Is there a bond in the 6hδu state of Li₂⁵⁺?

An electron in ℝ³ has H = −½Δ − 3/r_A − 3/r_B in atomic units, with A and B fixed R apart. In ξ = (r_A+r_B)/R and η = (r_B−r_A)/R, the level that becomes 6h in the united atom, 6hδu, has axial angular momentum m = 2, no node in ξ and 3 nodes in η. With its energy E(R), does W = E + 9/R have a well, or dip under its limit at infinite R?

Bounds are rounded outwards (lower ones down, upper ones up), with distances after "good to" rounded up. The percentage and the limit on t come from the printed numbers, and are rounded down.

At large R, 6hδu becomes the antisymmetric pair of n = 4 parabolic states with n₁ = 0, n₂ = 1, at −9/32. There W ≈ −9/32 + 6/R − 6/R² + 24/R³ (uncertified), which repels at long range through the charges 3 and 2 of the fragments.

With E = −2p²/R², 2r_Ar_B(H−E) is the sum of X = −∂(ξ²−1)∂ + 4/(ξ²−1) + p²(ξ²−1) − 6Rξ on ξ > 1 and Y = −∂(1−η²)∂ + 4/(1−η²) + p²(1−η²) on |η| < 1. X's lowest eigenvalue α and Y's fourth β grow with p and cancel at the level, so 6hδu lies above a trial energy exactly when α + β > 0 there. On Laguerre and Legendre series, X and Y are diagonal plus a sum of squares. Dropping the squares beyond a cut gives exact floors under α and β, and zeroing the coefficients beyond it gives ceilings. At R = 19, cuts at N Laguerre and L Legendre terms of the right parity give:
N | L | W ≥ | W ≤ | above −9/32?
2 | 3 | −0.054 | 0.033 | yes
2 | 4 | 0.001 | 0.023 | yes
3 | 5 | 0.021 | 0.022 | yes

By the virial theorem the product RE falls as R grows, with slope −⟨−½Δ⟩. So a floor under E at R keeps W ≥ −9/32 inwards as far as (RE + 9)/(−9/32). From R = 120:
E(120) ≥ −0.307, so RW ≥ 120×(−0.307) + 9 = −27.84, good to 99.
E(99) ≥ −0.313, so RW ≥ 99×(−0.313) + 9 = −21.987, good to 79.
E(79) ≥ −0.321, so RW ≥ 79×(−0.321) + 9 = −16.359, good to 59.
E(59) ≥ −0.334, so RW ≥ 59×(−0.334) + 9 = −10.706, good to 39.
E(39) ≥ −0.362, so RW ≥ 39×(−0.362) + 9 = −5.118, good to 19.
E(19) ≥ −0.453, so RW ≥ 19×(−0.453) + 9 = 0.393, which isn't negative.
These 6 steps (40 ms) prove W ≥ −9/32 for all R ≤ 120. They exclude neither a well above −9/32 nor one beyond 120. The 6/R alone would allow steps of 6/(9/32) ≈ 21.3; the first is 21, and the shortest but the last 20.

At R = 19, E ≤ −0.4520 lies at least 0.17 under −9/32, which is at least 35.8% of the repulsion 9/19. Multiplying both charges by t and dividing R by t multiplies E by t² and the repulsion by t³, so 6hδu would dip under its limit for t < 0.358.